Hydrogen in a spherical cavity with a harmonic potential: hypervirial bounds

In atomic units, H = −½∇² − 1/r + 0.125r² acts in the 3D continuum region r < 2, with ψ = 0 at r = 2. Use moments of the density to locate E, the second level with ℓ = 0, and its force on the wall at r = R = 2, meaning −∂E/∂R at fixed potential. Levels are counted within that sector.

Bounds, including intermediate ones, are rounded outwards (lower ones down, upper ones up). Gaps come from the printed numbers.

With r = 2x and e = 8E, u = r × (radial function) obeys −u″ + Qu = eu, where Q = −4/x + 4x². Let ∫u² dx = 1 and w = u′(1)². For g(0) = 0, the commutator with g∂ + ∂g gives ⟨Dg⟩ = g(1)w, where Dg = ½g‴ + 2(e − Q)g′ − Q′g. So
  g = x: w = 2e + 4⟨1/x⟩ − 16⟨x²⟩
  g = x²: w = 4e⟨x⟩ + 12 − 24⟨x³⟩
  g = x³: w = 6e⟨x²⟩ + 3 + 20⟨x⟩ − 32⟨x⁴⟩
  g = x⁴: w = 8e⟨x³⟩ + 12⟨x⟩ + 28⟨x²⟩ − 40⟨x⁵⟩
  g = x⁵: w = 10e⟨x⁴⟩ + 30⟨x²⟩ + 36⟨x³⟩ − 48⟨x⁶⟩
  g = x⁶: w = 12e⟨x⁵⟩ + 60⟨x³⟩ + 44⟨x⁴⟩ − 56⟨x⁷⟩
  g = x⁷: w = 14e⟨x⁶⟩ + 105⟨x⁴⟩ + 52⟨x⁵⟩ − 64⟨x⁸⟩
  g = x⁸: w = 16e⟨x⁷⟩ + 168⟨x⁵⟩ + 60⟨x⁶⟩ − 72⟨x⁹⟩
If Dg > 0 inside and g(1) ≤ 0, the two sides have opposite signs, so no level has that e. Dg is linear in e, so checking two energies excludes all between. The windows below are placed knowing the levels, from local-energy bounds.

g = −6x² + 31x³ − 55x⁴ + 41x⁵ − 11x⁶ has g(1) = 0 and
  x·Dg = e(−24x² + 186x³ − 440x⁴ + 410x⁵ − 132x⁶) + 21x − 40x² − 310x³ + 960x⁴ − 1476x⁵ + 2200x⁶ − 1968x⁷ + 616x⁸.
At e = 7 that is 21x − 208x² + 992x³ − 2120x⁴ + 1394x⁵ + 1276x⁶ − 1968x⁷ + 616x⁸, which stays above 0.6x on 0 < x < 1, coming closest near x = 0.57.
At e = 13 that is 21x − 352x² + 2108x³ − 4760x⁴ + 3854x⁵ + 484x⁶ − 1968x⁷ + 616x⁸, which stays above 0.67x on 0 < x < 1, coming closest near x = 0.72.
This excludes 7 ≤ e ≤ 13.

g = x − 12x² − 14x³ + 299x⁴ − 841x⁵ + 1026x⁶ − 591x⁷ + 132x⁸ has g(1) = 0 and
  x·Dg = e(2x − 48x² − 84x³ + 2392x⁴ − 8410x⁵ + 12312x⁶ − 8274x⁷ + 2112x⁸) + 4 − 186x + 3308x² − 16874x³ + 31572x⁴ − 16463x⁵ − 20516x⁶ + 48288x⁷ − 57456x⁸ + 37824x⁹ − 9504x¹⁰.
At e = 14 that is 4 − 158x + 2636x² − 18050x³ + 65060x⁴ − 134203x⁵ + 151852x⁶ − 67548x⁷ − 27888x⁸ + 37824x⁹ − 9504x¹⁰, which stays above 0.35 on 0 < x < 1, coming closest near x = 0.45.
At e = 22 that is 4 − 142x + 2252x² − 18722x³ + 84196x⁴ − 201483x⁵ + 250348x⁶ − 133740x⁷ − 10992x⁸ + 37824x⁹ − 9504x¹⁰, which stays above 0.12 on 0 < x < 1, coming closest near x = 0.15.
This excludes 14 ≤ e ≤ 22.

g = −7x² + 30x³ + 195x⁴ − 1637x⁵ + 4725x⁶ − 7072x⁷ + 5881x⁸ − 2585x⁹ + 470x¹⁰ has g(1) = 0 and
  x·Dg = e(−28x² + 180x³ + 1560x⁴ − 16370x⁵ + 56700x⁶ − 99008x⁷ + 94096x⁸ − 46530x⁹ + 9400x¹⁰) + 6x + 2940x² − 43650x³ + 224736x⁴ − 535620x⁵ + 612464x⁶ − 219984x⁷ − 271180x⁸ + 488328x⁹ − 423432x¹⁰ + 206800x¹¹ − 41360x¹².
At e = 42 that is 6x + 1764x² − 36090x³ + 290256x⁴ − 1223160x⁵ + 2993864x⁶ − 4378320x⁷ + 3680852x⁸ − 1465932x⁹ − 28632x¹⁰ + 206800x¹¹ − 41360x¹², which stays above 0.21x on 0 < x < 1, coming closest near x = 0.77.
At e = 44 that is 6x + 1708x² − 35730x³ + 293376x⁴ − 1255900x⁵ + 3107264x⁶ − 4576336x⁷ + 3869044x⁸ − 1558992x⁹ − 9832x¹⁰ + 206800x¹¹ − 41360x¹², which stays above 0.7x on 0 < x < 1, coming closest near x = 0.79.
This excludes 42 ≤ e ≤ 44.

Local-energy bounds show that the second level is the only one between e = 22 and 42, with the next Δ ≈ 47.9 higher. For each degree of g, linear programs extend chains of excluded windows inwards from those two values until the steps become small, each aimed part of the way to the known level and checked exactly. On what is left, any g with g(1) = 1 puts w between the extremes of Dg.
degree | new windows | e ≥ | e ≤ | gap/Δ | w ≥ | w ≤ | seconds
4 | 0 | 22 | 42 | 0.42 | 50 | 105 | 0.06
6 | 0 | 22 | 42 | 0.42 | 51 | 97 | 0.09
8 | 4 | 25 | 42 | 0.35 | 58 | 95 | 0.2
10 | 8 | 26.9 | 34.9 | 0.17 | 61 | 80 | 0.3
12 | 15 | 27.7 | 29.7 | 0.042 | 63.0 | 67.7 | 0.6
14 | 13 | 27.7 | 28.8 | 0.023 | 63.2 | 65.6 | 0.6
16 | 9 | 27.81 | 28.50 | 0.014 | 63.3 | 64.9 | 0.7
The best of these give 3.476 ≤ E ≤ 3.563, and the force w/(2R³) = w/16 lies between 3.95 and 4.06.

The eigenfunction has e ≈ 27.96, ⟨1/x⟩ ≈ 3.275, ⟨x⟩ ≈ 0.5134 and ⟨x²⟩ ≈ 0.3346 (uncertified), so the first relation reads w ≈ 55.92 + 13.10 − 5.35 ≈ 63.7.